Josephson array at offset charge 1/2 on the trellis lattice: moment bootstrap

On the infinite trellis lattice (the 3.3.3.4.4 tiling, of ladders joined by zigzag bonds), each site has a phase θ and an integer charge n = −i∂/∂θ. A site has 2 leg bonds, 1 rung bond and 2 zigzag bonds. With ν = n − 1/2 and θ_ij = θ_i − θ_j,
H = ½ Σ ν_i² − 0.1 Σ_leg cos θ_ij − 0.025 Σ_rung cos θ_ij − 0.05 Σ_zigzag cos θ_ij.
Bound the ground-state energy per site, e.

Bounds and proved ranges are rounded outwards (lower ends down, upper ends up). Gaps come from the rounded bounds.

A first lower bound is an uncertainty relation. Let C + iS = 0.1 Σ_leg exp i(θ − θ_j) + 0.025 exp i(θ − θ_rung) + 0.05 Σ_zigzag exp i(θ − θ_j) around a site, so that C² + S² ≤ 0.105625. For A = ν − i(0.8)S, A†A ≥ 0 reads ν² ≥ 0.8C − 0.64S². A site's energy is at least ½ν² − ½C ≥ 0.32C² − 0.1C − 0.0338, so e ≥ −0.042. Using instead ν² ≥ 1/4 and C ≤ 0.325 gives −0.0375.

Trial states give the upper bounds 0.0774 from a mean-field product with ⟨n⟩ = 0.50 and |⟨exp iθ⟩| = 0.58; 0.0749 from a product of clusters of 4 sites.

The bootstrap works with the moments of a large periodic lattice's ground state, which stays a ground state when averaged over the space group, complex conjugation, the global phase and (θ, ν) → (−θ, −ν). Let 1 be a neighbour of site 0 across a leg bond, 2 be a neighbour across a rung bond and 3 be a neighbour across a zigzag bond, with a prime for another such neighbour, and average over the choices. Products are Weyl-ordered. Then
e = ½⟨ν²⟩ − 0.1⟨cos(θ₀ − θ₁)⟩ − 0.0125⟨cos(θ₀ − θ₂)⟩ − 0.05⟨cos(θ₀ − θ₃)⟩.
Minimizing this under constraints that the ground state obeys gives a lower bound. For any operators O, the matrix ⟨O†O′⟩ is positive (positivity), and ⟨[H, O]⟩ = 0 (stationarity). As no O can lower the energy, the matrix G(O, O′) = ½⟨O†[H, O′] + O′†[H, O]⟩ is positive too (stability). For example,
⟨[H, ν₀ exp i(θ₀ − θ₁)]⟩ = −0.05 − 0.05⟨cos(θ₁ − θ₁′)⟩ − 0.0125⟨cos(θ₁ − θ₂)⟩ − 0.05⟨cos(θ₁ − θ₃)⟩ − ⟨ν₀ν₁ cos(θ₀ − θ₁)⟩ + ⟨ν₀² cos(θ₀ − θ₁)⟩ + 0.05⟨cos(2θ₀ − 2θ₁)⟩ + 0.05⟨cos(2θ₀ − θ₁ − θ₁′)⟩ + 0.0125⟨cos(2θ₀ − θ₁ − θ₂)⟩ + 0.05⟨cos(2θ₀ − θ₁ − θ₃)⟩ = 0
⟨[H, ν₀ exp i(θ₀ − θ₂)]⟩ = −0.0125 − 0.1⟨cos(θ₁ − θ₂)⟩ − 0.05⟨cos(θ₂ − θ₃)⟩ − ⟨ν₀ν₂ cos(θ₀ − θ₂)⟩ + ⟨ν₀² cos(θ₀ − θ₂)⟩ + 0.0125⟨cos(2θ₀ − 2θ₂)⟩ + 0.1⟨cos(2θ₀ − θ₁ − θ₂)⟩ + 0.05⟨cos(2θ₀ − θ₂ − θ₃)⟩ = 0
G(ν, ν) = 0.1⟨cos(θ₀ − θ₁)⟩ + 0.0125⟨cos(θ₀ − θ₂)⟩ + 0.05⟨cos(θ₀ − θ₃)⟩
G(exp(iθ), exp(iθ)) = 1/2
G(ν exp(iθ), ν exp(iθ)) = 1/8 + (3/2)⟨ν²⟩ + 0.1⟨cos(θ₀ − θ₁)⟩ + 0.0125⟨cos(θ₀ − θ₂)⟩ + 0.05⟨cos(θ₀ − θ₃)⟩
G(exp(iθ), ν exp(iθ)) = 1/4 + ⟨ν²⟩

The first rung is positivity for the operators 1, ν₀, and ν_j and exp ±iθ_0j for the 5 neighbours j of site 0. Later rungs add stationarity and stability, which grow with the moments in use, and these groups of operators (not counting any that the first rung has):
phases (16 operators): exp iθ within two steps
far (44 operators): ν and exp iθ_ij on bonds with an end within one step
two-step (40 operators): exp iθ_ik for two-step paths ijk that contain site 0
doubles (70 operators): exp 2iθ_ij on bonds at site 0, and exp ±i(θ_ji + θ_jk) for paths ijk that contain site 0
kicks (32 operators): exp iθ_i times 1, ν_i, ν_j or exp iθ_ij on the same bonds
currents (20 operators): ν_i exp ±iθ_ij there
integers: ⟨O†N(N − 1)O′⟩ is positive for phase factors O, as N = n₀ or n₀ + n_j is a whole number
Each dual certificate is checked in interval arithmetic. Its residual is controlled by a priori bounds from ⟨ν²⟩ ≤ 0.58, which holds because e is at most the energy of n = 0.

Each row keeps the earlier constraints. Where there was a choice, the first column shows the gap that each candidate would leave, and the best was taken. Gaps to 0.0749 are relative to the best trial state's gain over the state n = 0, which is 1/8 − 0.0749 = 0.0501.
gap if added | added | moments | largest matrix | e ≥ | gap | seconds (other candidates excluded)
– | first rung | 24 | 17 | −0.0249 | 199% | 0.01
phases 199%, far 195%, two-step 185%, doubles 178%, kicks 169%, currents 169%, integers 95%, stationarity 199%, stability 199% | integers | 177 | 17 | 0.0274 | 95% | 0.03
phases 95%, far 89%, two-step 84%, doubles 71%, kicks 39%, currents 41%, stationarity 94%, stability 95% | kicks | 212 | 32 | 0.0552 | 39% | 0.05
phases 33%, far 39%, two-step 39%, doubles 39%, currents 32%, stationarity 37%, stability 39% | currents | 218 | 37 | 0.0588 | 32% | 0.06
phases 25%, far 28%, two-step 24%, doubles 30%, stationarity 32%, stability 32% | two-step | 910 | 77 | 0.0628 | 24% | 0.6
phases 24%, far 24%, doubles 23%, stationarity 24%, stability 24% | doubles | 1606 | 147 | 0.0633 | 23% | 3
phases 23%, far 23%, stationarity 23%, stability 23% | far | 2011 | 185 | 0.0636 | 23% | 5
phases 23%, stationarity 22%, stability 22% | stationarity | 2011 | 185 | 0.0639 | 22% | 5
phases 22%, stability 22% | stability | 2934 | 185 | 0.0641 | 22% | 36
– | phases | 2973 | 185 | 0.0641 | 22% | 28
The last rung has 183 stationarity equations. Its gap is 164% without integers, 25% without currents, 23% without two-step, 23% without doubles, 23% without far and still 22% without any one of stationarity, stability, kicks or phases.

Some optimal moments of the first and last rungs follow. They are uncertified, and quantities at an optimum use their unrounded values. Extremizing a moment on the last rung, with the energy held below the best trial state's, proves a range for it. A dash marks a first-rung moment that isn't in e, or a range that wasn't calculated.
moment | first rung | last rung | proved range
⟨ν²⟩ | 0.046 | 0.262 | 0.253 to 0.295
⟨cos(θ₀ − θ₁)⟩ | 0.31 | 0.43 | 0.28 to 0.48
⟨cos(θ₀ − θ₂)⟩ | 0.30 | 0.36 | −0.40 to 0.49
⟨cos(θ₀ − θ₃)⟩ | 0.262 | 0.394 | –
⟨ν₀ν₁⟩ | – | −0.058 | –
⟨cos(2θ₀ − 2θ₁)⟩ | – | 0.008 | –
At the last optimum, G(exp(iθ), ν exp(iθ))² ≤ G(exp(iθ), exp(iθ)) G(ν exp(iθ), ν exp(iθ)) reads 0.512² ≤ 0.500 × 0.586. In all, 0.0641 ≤ e ≤ 0.0749.

With integers, kicks, currents, two-step and doubles added, at other Josephson couplings:
factor | e ≥ | trial state's e | ⟨ν²⟩
1/4 | 0.1108 | 0.1139 | 0.249 to 0.262
1/2 | 0.0959 | 0.1018 | 0.249 to 0.279
2 | −0.013 | 0.011 | 0.25 to 0.42
4 | −0.190 | −0.151 | 0.27 to 0.63